Three bosons in a quartic double well, in one dimension

Three bosons (ħ = m = 1) move in the continuum on the whole line, in the potential v(x) = 0.1x⁴ − 0.2x². They have the Rydberg-dressed repulsion w(r) = 0.5/[1 + r⁶]. E is the lowest level, and E′ the second level.

Bounds, including those on v and orbital energies, are rounded outwards (lower ones down, upper ones up); a tiny safety margin can shift even round values. Gaps come from the printed numbers.

Cutting the line at ±4 with Neumann conditions can only lower E, and v ≥ 22.399 outside. With one, two or three particles out there, their repulsion dropped and the rest bounded as below, the energy is at least 0.594 + 22.399 = 22.993, 0.169 + 2 × 22.399 = 44.967 or 3 × 22.399 = 67.197. So a lower bound for |x| < 4 holds on the whole line, up to 22.993.

Inside the cuts, orbitals 1 to 4 have energies of at least 0.169, 0.776, 1.735, 2.852. Dropping w gives E ≥ 3 × 0.169 = 0.507.

A preliminary trial state gives E ≤ 1.27. Bazley's inequality w ≥ P[P(w + c)⁻¹P]⁻¹P − c holds for any projection P and shift c > 0. If P keeps the orbital products with energy under the cutoff 1.27 + 3c, all others stay at or above 1.27, and a finite matrix gives the bound. Projected singly, the pairs in the orbitals (1,1,1), even or odd under exchange, would trade means for harmonic means:
pair | number | ⟨w⟩ | 1/⟨1/(w + 0.15)⟩ − 0.15
(1,1) even | 3 | 0.282 | 0.162
First order is about 0.507 + 3 × 0.282 ≈ 1.353. The cutoff 1.72 keeps two states and gives 0.993. The best trial state's main configurations in the first eight orbitals have these uncertified weights.
orbitals | energy | in that matrix's lowest state | in the best trial state
(1,1,1) | 3 × 0.169 = 0.507 | 1.0000 | 0.9381
(1,2,2) | 0.169 + 2 × 0.776 = 1.721 | left out | 0.0328
(1,1,3) | 2 × 0.169 + 1.735 = 2.073 | left out | 0.0275
(1,3,3) | 0.169 + 2 × 1.735 = 3.639 | left out | 0.0009
(1,2,4) | 0.169 + 0.776 + 2.852 = 3.797 | left out | 0.0003
all others | – | under 0.0005 | 0.0004

Rayleigh–Ritz with walls at ±4 gives upper bounds, and gaps are relative to w's effect, 0.753.
c | cutoff | Neumann states | lower | upper | gap | time
0.15 | 1.72 | 2 | 0.99 | 1.36 | 49% | 40 ms
0.5 | 2.77 | 6 | 1.212 | 1.266 | 7.2% | 40 ms
1.5 | 5.77 | 18 | 1.2560 | 1.2616 | 0.74% | 40 ms
3 | 10.27 | 52 | 1.2595 | 1.2607 | 0.16% | 40 ms
7 | 22.27 | 237 | 1.26033 | 1.26053 | 0.027% | 80 ms
15 | 46.27 | 1021 | 1.2604673 | 1.2604773 | 0.0013% | 0.63 s
At the fixed cutoff 22.27, c = 0.35 gives 1.25795, c = 3.5 gives 1.26015, c = 7 gives 1.26033 and c = 7.7 gives only the omitted states' 22.27 − 3 × 7.7 = −0.83. Altogether 1.2604673 ≤ E ≤ 1.2604773.

The same method encloses the other states.
state | bound without w (inside the cuts) | main orbitals and weight | lower | upper | minus E
second level | 1.114 | (1,1,2), 94% | 1.983977 | 1.983990 | [0.7234997, 0.7235227]
third level | 1.721 | (1,2,2), 81% | 2.546870 | 2.546883 | [1.2863927, 1.2864157]

Other repulsions give:
w | E | E′ − E
0.05/[1 + r⁶] | [0.59201, 0.59203] | [0.61868, 0.61872]
0.125/[1 + r⁶] | [0.71389, 0.71390] | [0.63607, 0.63610]
0.25/[1 + r⁶] | [0.90744, 0.90746] | [0.66560, 0.66565]
0.75/[1 + r⁶] | [1.57341, 1.57347] | [0.77459, 0.77474]